Covering a molecule with small reduced density matrices: 5 electrons in 6 orbitals of TiCH₂⁻

TiCH₂⁻. It lies in the yz plane. We keep 5 electrons in 6 localized ROHF/def2-SVP orbitals of the doublet, and freeze the other 26. Filled in the mean field: 1 = dyz(Ti), 2 = s(Ti). Half filled: 3 = px(C). Empty: 4 = dxy(Ti), 5 = dx²−y²(Ti), 6 = dxz(Ti).

H = Σ h_pq E_pq + ½ Σ (pq|rs)(E_pq E_rs − δ_qr E_ps), where E_pq = a_p†a_q + b_p†b_q, and a and b annihilate up and down electrons. Our bounds are for this finite model, defined by these rounded integrals, with h_pq = h_qp, (pq|rs) = (qp|rs) = (rs|pq) and all others zero. All energies are in millihartree.
h11 = −1504, h22 = −904, h33 = −1082, h44 = −1504, h55 = −1504, h66 = −1443, h25 = −16, h36 = −152
(11|11) = 622, (11|22) = 250, (11|33) = 272, (11|44) = 580, (11|55) = 583, (11|66) = 571, (22|22) = 197, (22|33) = 177, (22|44) = 253, (22|55) = 252, (22|66) = 248, (33|33) = 481, (33|44) = 264, (33|55) = 264, (33|66) = 297, (44|44) = 635, (44|55) = 608, (44|66) = 576, (55|55) = 635, (55|66) = 573, (66|66) = 614
(12|12) = 6, (13|13) = 2, (14|14) = 24, (15|15) = 24, (16|16) = 23, (23|23) = 6, (24|24) = 6, (25|25) = 6, (26|26) = 5, (34|34) = 2, (35|35) = 2, (36|36) = 34, (45|45) = 14, (46|46) = 23, (56|56) = 23
(11|25) = 4, (11|36) = 62, (22|25) = 2, (22|36) = 16, (33|25) = 4, (33|36) = −54, (44|25) = 9, (44|36) = 66, (55|25) = 8, (55|36) = 65, (66|25) = 12, (66|36) = 63
(12|15) = −2, (12|46) = 2, (13|16) = 5, (13|24) = 1, (14|23) = 2, (14|26) = 2, (14|35) = 2, (14|56) = 11, (15|34) = −2, (15|46) = −10, (16|24) = 4, (16|45) = −1, (23|35) = 2, (23|56) = 1, (25|36) = 2, (26|56) = 2, (34|46) = 5, (35|56) = 5

We want to raise a lower bound on the energy E of the lowest doublet by treating small clusters of orbitals exactly. Which clusters should they be, and how much does it matter that they agree where they overlap? The variational 2-RDM (two-electron reduced density matrix) lower bound, or bootstrap, is a semidefinite program. Its unknowns are the one- and two-body moments (expectation values), and it minimizes ⟨H⟩ under conditions that the true state meets. The moments that it finds, the minimizer, need not be those of any state. They can be taken real, and averaged over spin rotations and the changes of orbitals' signs that leave H unchanged. For an open shell, averaging over rotations makes the program smaller but the bound weaker. We start with the sum rules ⟨N⟩ = 5, ⟨E_pq N⟩ = 5⟨E_pq⟩ and ⟨S²⟩ = ¾, and with ⟨O†O⟩ ≥ 0 for every O that removes two electrons (the P condition), adds two (Q) or moves one (G). At each step we try several further conditions, and keep the cheapest that gains at least three quarters as much as the best.

For orbital 1, say, α1 = a1†a1, β1 = b1†b1, α1′ = 1 − α1, n1 = E11, q1 = n1 − 1, S1 is its spin, and s1 and d1 project on single and double occupation. A configuration lists the number of electrons in each orbital. The upper bound comes from a trial state, here the lowest doublet eigenvector, at −3284.924. Its main configurations, with their weights rounded down, are 121001 56.9%, 122000 31.0%, 021110 11.5%, 120002 0.20%, 111011 0.10%, 112010 0.05%. Numbers are computed in floating point unless they are called proved. Proved bounds are rounded outwards. Unproved energies and gains can be off by 1 in their last digit, as we round them so that they add up. Working uses the printed numbers, an expectation value given without working uses the unrounded moments, and a 0 may be a small number rounded.

Step 1. P, Q and G give −3289.691, which leaves a gap of 4.767. We show a few of the moments, rounded, in units of 10⁻⁴. We mostly pick ones that differ a lot from the trial state's, or that a test below depends on.
moment | meaning | trial state | minimizer
n5 | electrons in dx²−y²(Ti) | 1174 | 2246
n6 | electrons in dxz(Ti) | 5751 | 5489
s1 | dyz(Ti) singly occupied | 8844 | 8002
s3 | px(C) singly occupied | 6860 | 6951
q3n6 | excess electrons in px(C) times electrons in dxz(Ti) | −41 | −263
S3·S6 | spin correlation of px(C) and dxz(Ti) | −3827 | −3919
E41E65 | electrons from dyz(Ti) to dxy(Ti) and from dx²−y²(Ti) to dxz(Ti) | −3 | −257
Against the trial state, the minimizer changes the terms of H that move no electrons by −5.17. Among the others, it saves most on moving two electrons from dyz(Ti) and dx²−y²(Ti) to dxy(Ti) and dxz(Ti) (−0.61), then a pair from px(C) to dxz(Ti) (−0.60), then two electrons from dyz(Ti) and dxy(Ti) to dx²−y²(Ti) and dxz(Ti) (−0.37).

Erdahl's T1 condition is ⟨O†O + OO†⟩ ≥ 0 for any sum O of products of three annihilators. The three-body terms cancel. T2 is like T1, but for products of a creator followed by two annihilators. The negative eigenvalues of the whole T1 matrix, over spin orbitals, add up to −486 in those units, with most weight on products of the orbitals 336 (50%), 236 (13%), 245 (12%) and 334 (7%). Those of T2 add up to −5677, led by 6†36 (18%), 1†36 (13%), 6†16 (11%) and 4†36 (7%).

To find the numbered tests, we scan thousands of simple inequalities at the minimizer, and pick a few that it breaks, favouring short ones with a large estimated gain.

(1) W = 5 S3·S6 − 3 S1·S6 vanishes unless dxz(Ti) has an unpaired electron. If only orbital 3 has one too, W ≥ −15/4, and if only 1 has, W ≥ −¾. If both have, W is ½ in the quartet and −4 or 3 in the doublets. So W ≥ −4 s6.
⟨4 s6 + 5 S3·S6 − 3 S1·S6⟩ = 4(5409) + 5(−3919) − 3(1252) = −1715, which is impossible. The trial state gives 370.

(2) X = q3 + n6, the electrons in px(C) and dxz(Ti) less 1, takes integer values, so X² ≥ X.
⟨X⟩ = ⟨q3 + n6⟩ = 2980 + 5489 = 8469
⟨X²⟩ = ⟨1 + n6 − s3 + 2 d6 + 2 q3n6⟩ = 10000 + 5489 − 6951 + 2(40) + 2(−263) = 8092
⟨½X(X − 1)⟩ = ½(8092) − ½(8469) = −188.5, which is impossible. The trial state gives 3.8.

We can ask that a few orbitals have a positive reduced density matrix, with only the electron numbers and spins that the other orbitals can complete. Its higher moments are new unknowns, shared with any other condition on those orbitals.
A condition's cost is its number of Lagrange multipliers: one for an equation or inequality, and r(r + 1)/2 for each spin block with r rows, which makes 2034 for P, Q and G. Its least eigenvalue is that of its matrix at the current minimizer, in the moments' units, with a row for each distinct product of operators. Its gain is the rise in the bound when we add it and solve again. A density matrix has a row for each allowed state. Higher moments are chosen to make the least eigenvalue as large as possible, even where kept conditions share them.
We rank the small sets of orbitals by an estimate of their gain, and try the leading ones and a few others. Once we have kept two sets of four orbitals, we rank only sets of three, and try a set of four only if a test points to it or it was a runner-up in the last step.
condition | cost | least eigenvalue | gain
density matrix of {3,6} | 15 | −25 | 0.790
density matrix of {1,3,5} | 104 | −0.71 | 0.034
density matrix of {1,3,6} | 104 | −23 | 1.758
density matrix of {2,3,6} | 104 | −6.9 | 0.992
density matrix of {3,4,6} | 104 | −8.4 | 0.876
density matrix of {1,3,4,6} | 846 | −7.3 | 1.901
density matrix of {1,3,5,6} | 846 | −7.2 | 3.331
We keep the density matrix of {1,3,5,6}, and the gap falls to 1.436.

T2′ extends T2 by letting each of its two squares add its own single annihilators, on any of the same orbitals, to O. Braces limit O to some orbitals. Doublet or quartet limits O to that spin. An independent density matrix keeps its higher moments to itself, which matters only if it has two or more orbitals in common with another. Three-positivity is ⟨O†O⟩ ≥ 0 for every O with terms of degree one and three, with the three-body moments as new unknowns.
How much of that density matrix was needed? Each of these follows from it, and is tried in its place.
condition | cost | least eigenvalue | gain | part of its gain
T1 on {1,3,5,6} | 220 | −115 | 0.904 | 27%
quartet T2 on {1,3,5,6} | 300 | −260 | 1.534 | 46%
density matrices of {1,3,5}, {1,3,6}, {1,5,6} and {3,5,6} | 416 | −23 | 2.571 | 77%
independent density matrices of {1,3,5}, {1,3,6}, {1,5,6} and {3,5,6} | 416 | – | 2.570 | 77%
T2′ on {1,3,5,6} | 2928 | −303 | 1.853 | 56%
T1 on {1,3,5,6} plus T2′ on {1,3,5,6} | 3148 | – | 2.185 | 66%
three-positivity on {1,3,5,6} | 5732 | −308 | 3.152 | 95%

Step 2.
moment | meaning | trial state | minimizer
q1 | excess electrons in dyz(Ti) | −1155 | −5664
s1 | dyz(Ti) singly occupied | 8844 | 4328
n4n6 | electrons in dxy(Ti) times electrons in dxz(Ti) | 3 | 2586
E41E65 | electrons from dyz(Ti) to dxy(Ti) and from dx²−y²(Ti) to dxz(Ti) | −3 | −1754
E43E64 | electrons from px(C) to dxy(Ti) and from dxy(Ti) to dxz(Ti) | −17 | −2278

(3) This tests the amplitude for moving an electron from px(C) to dxz(Ti) with the T2 operators u = b6†a3a6, v = b4†a3a4 and w = b4†a4a6, writing (u,v) for ⟨u†v + vu†⟩.
(u,u) = ⟨α3α6β6′ + α3′α6′β6⟩ = ⟨β6 + α3α6 − α3β6 − α6β6⟩ = 2606 + 72 − 2501 − 32 = 145
(v,v) = ⟨α3α4β4′ + α3′α4′β4⟩ = ⟨β4 + α3α4 − α3β4 − α4β4⟩ = 2379 + 1032 − 2080 − 20 = 1311
(w,w) = ⟨α4β4′α6 + α4′β4α6′⟩ = ⟨β4 − α4β4 + α4α6 − β4α6⟩ = 2379 − 20 + 861 − 432 = 2788
(u,v) = ⟨−a4†b6†b4a6⟩ = 429
(u,w) = ⟨−a4†b6†b4a3⟩ = 363
(v,w) = ⟨−a6†a3α4 + a6†a3β4⟩ = −776 + 413 = −363
For O = 5u − 2v − w, (O,O) = 25(145) + 4(1311) + 2788 − 20(429) − 10(363) + 4(−363) = −2005, which is impossible. The trial state gives 8786.

(4) X = α3 + α6 − β4 takes integer values, so X(X − 1) ≥ 0.
⟨½X(X − 1)⟩ = ⟨β4 − α3β4 + α3α6 − β4α6⟩ = 2379 − 2080 + 72 − 432 = −61, which is impossible. The trial state gives 251.

condition | cost | least eigenvalue | gain if independent | gain
density matrix of {1,2,3} | 104 | −0.13 | 0.009 | 0.011
density matrix of {1,2,4} | 104 | −0.03 | – | 0.001
density matrix of {2,3,6} | 104 | −0.64 | 0.127 | 0.132
density matrix of {2,4,5} | 104 | −0.10 | – | 0.008
density matrix of {3,4,6} | 104 | −7.3 | 0.239 | 0.239
density matrix of {1,3,4,6} | 846 | −3.5 | 0.544 | 0.546
density matrix of {3,4,5,6} | 846 | −2.8 | 0.330 | 0.336
We keep the density matrix of {1,3,4,6}, and the gap falls to 0.890.

Step 3.
moment | meaning | trial state | minimizer
n5 | electrons in dx²−y²(Ti) | 1174 | 3806
q1 | excess electrons in dyz(Ti) | −1155 | −4681
s1 | dyz(Ti) singly occupied | 8844 | 5312
E41E65 | electrons from dyz(Ti) to dxy(Ti) and from dx²−y²(Ti) to dxz(Ti) | −3 | −658
E51E64 | electrons from dyz(Ti) to dx²−y²(Ti) and from dxy(Ti) to dxz(Ti) | 1 | 980

The negative eigenvalues of T1 add up to −91, led by 245 (28%), 233 (18%), 336 (16%) and 236 (12%). Those of T2 add up to −495, led by 1†36 (19%), 5†34 (4%), 1†66 (4%) and 6†13 (4%).

condition | cost | least eigenvalue | gain if independent | gain
density matrix of {1,2,3} | 104 | −0.12 | 0.006 | 0.007
density matrix of {1,2,4} | 104 | 0.03 | 0.000 | 0.000
density matrix of {1,2,5} | 104 | −0.05 | 0.001 | 0.006
density matrix of {4,5,6} | 104 | 0.05 | 0.000 | 0.000
density matrix of {3,4,5,6} | 846 | −0.13 | 0.025 | 0.044
The last addition has cut the gain of the density matrix of {3,4,5,6} from 0.336 to 0.044. We keep the density matrix of {3,4,5,6}, and the gap falls to 0.846.

In one more step we solve with 4 conditions, but the one that we would keep narrows the gap by only 1%. We stop without it.

These three additions cost 2538. Leaving out each addition in turn would lose 0.963, 0.254 and 0.044. For comparison, P, Q and G would leave 1.908 with the density matrices of all triples at a cost of 2080, or 3.554 with all of T1 at a cost of 2695, or 0.332 with all of T2′ at a cost of 30201.

For the member of the multiplet with Sz = S, which S₊ annihilates, instead of the average over rotations, P, Q and G alone would cost 5772 and leave an energy gap of 0.597.

For the conditions that we kept, the Lagrange multipliers write H as a constant plus terms with nonnegative expectation values (a sum-of-squares certificate, too long to print). Rounding them and the trial state, checking in exact arithmetic and rounding the result outwards proves −3285.770 ≤ E ≤ −3284.923.
Evaluating the certificate in the trial state shows where the remaining gap is, rounded so as to add up: 0.183 in P, 0.049 in Q, 0.482 in G, 0.034 in the density matrix of {1,3,5,6}, 0.041 in the density matrix of {1,3,4,6} and 0.057 in the density matrix of {3,4,5,6}.